The Neumann gap of a polyomino of 17 squares

· · · A B ·
· C D E · ·
· · · F G ·
H · I J K L
M N O · P ·
· Q · · · ·

With ∂ψ/∂n = 0 on the boundary of these 17 unit squares, the continuum −∇² has λ₁ = 0. Bound λ₂. Where does the comparison with a graph lose?

Bounds are rounded outwards (lower ones down, upper ones up). Widths come from the printed bounds.

Let m be the mean of ψ on a square. Over adjacent pairs, Σ(m − m′)² ≤ ∫|∇ψ|², and the variance within the squares is at most ∫|∇ψ|²/π². Adding the variances between and within them gives 1/λ₂ ≤ 1/a + 1/π², where a is the gap of the squares' graph Laplacian.

Dropping GK leaves a tree. Join every pair of squares by its path. By Cauchy–Schwarz, 17/a is at most the largest total length of the paths through one link.

link | smaller side | sizes | each side's summed distances to it | total length
FJ | ABCDEFG | 7, 10 | 12, 24 | 7×10 + 10×12 + 7×24 = 358
IJ | HIMNOQ | 6, 11 | 13, 24 | 6×11 + 11×13 + 6×24 = 353
IO | HMNOQ | 5, 12 | 8, 35 | 5×12 + 12×8 + 5×35 = 331
EF | ABCDE | 5, 12 | 6, 35 | 5×12 + 12×6 + 5×35 = 307
NO | HMNQ | 4, 13 | 4, 47 | 4×13 + 13×4 + 4×47 = 292
JK | KLP | 3, 14 | 2, 38 | 3×14 + 14×2 + 3×38 = 184
MN | HM | 2, 15 | 1, 61 | 2×15 + 15×1 + 2×61 = 167
AE | AB | 2, 15 | 1, 50 | 2×15 + 15×1 + 2×50 = 145
DE | CD | 2, 15 | 1, 50 | 2×15 + 15×1 + 2×50 = 145
HM | H | 1, 16 | 0, 76 | 16 + 76 = 92
AB | B | 1, 16 | 0, 65 | 16 + 65 = 81
CD | C | 1, 16 | 0, 65 | 16 + 65 = 81
NQ | Q | 1, 16 | 0, 63 | 16 + 63 = 79
KL | L | 1, 16 | 0, 53 | 16 + 53 = 69
KP | P | 1, 16 | 0, 53 | 16 + 53 = 69
FG | G | 1, 16 | 0, 45 | 16 + 45 = 61

So a ≥ 17/358 and λ₂ ≥ 0.0472. The full Laplacian has the diagonal (2, 1, 1, 2, 3, 3, 2, 1, 2, 3, 4, 1, 2, 3, 2, 1, 1). With 0.0732 taken off it, the pivots are 1.93, 0.408, 0.927, 0.848, 0.568, 1.17, 1.07, 0.927, 1.93, 0.861, −0.781, 2.21, 0.848, 1.75, 1.16, 1.17, 6.8×10⁻⁵. Only K's is negative, so a > 0.0732 and λ₂ ≥ 0.0726. From above, try a bilinear ψ with these corner values:

  ·   ·   · −16 −16 −16   ·
  · −16 −15 −14 −15 −16   ·
  · −16 −15 −11  −8  −5   ·
 23  23   6   0  −4  −5  −5
 22  21  12   6  −3  −4  −5
 22  19  16  12  −4  −3   ·
  ·  18  19   ·   ·   ·   ·

Summed from A to Q, ∫|∇ψ|² = (16 + 4 + 6 + 60 + 172 + 388 + 46 + 16 + 432 + 352 + 12 + 4 + 34 + 258 + 304 + 4 + 28)/6 = 356, ∫ψ² = (8380 + 8932 + 8652 + 6834 + 5266 + 1372 + 1108 + 17830 + 1512 + 172 + 582 + 814 + 15892 + 10524 + 4912 + 442 + 11674)/36 = 17483/6 and ∫ψ = −1/4. Without its mean, ψ gives λ₂ ≤ 0.123. On triangles of diameter h, Crouzeix–Raviart elements with Liu's correction, and conforming linear ones, give these lower and upper bounds:

h | edges | lower | upper | width/upper | time
1 | 119 | 0.087 | 0.126 | 31% | 9 ms
1/2 | 442 | 0.096 | 0.112 | 14% | 20 ms
1/4 | 1700 | 0.1003 | 0.1065 | 5.8% | 40 ms
1/8 | 6664 | 0.1020 | 0.1046 | 2.5% | 0.3 s (also bounding λ₃ to λ₆)

Test each step on an accurate normalized trial state, of energy 0.1033 (uncertified). Its Σ(m − m′)² is 0.0742, which is 72% of that energy. Its means carry 99.3% of the norm, and their Rayleigh quotient on the graph is 0.0747, against a ≈ 0.0732. The largest jumps in m are 0.12 at IJ, 0.11 at IO, 0.11 at EF and 0.11 at NO.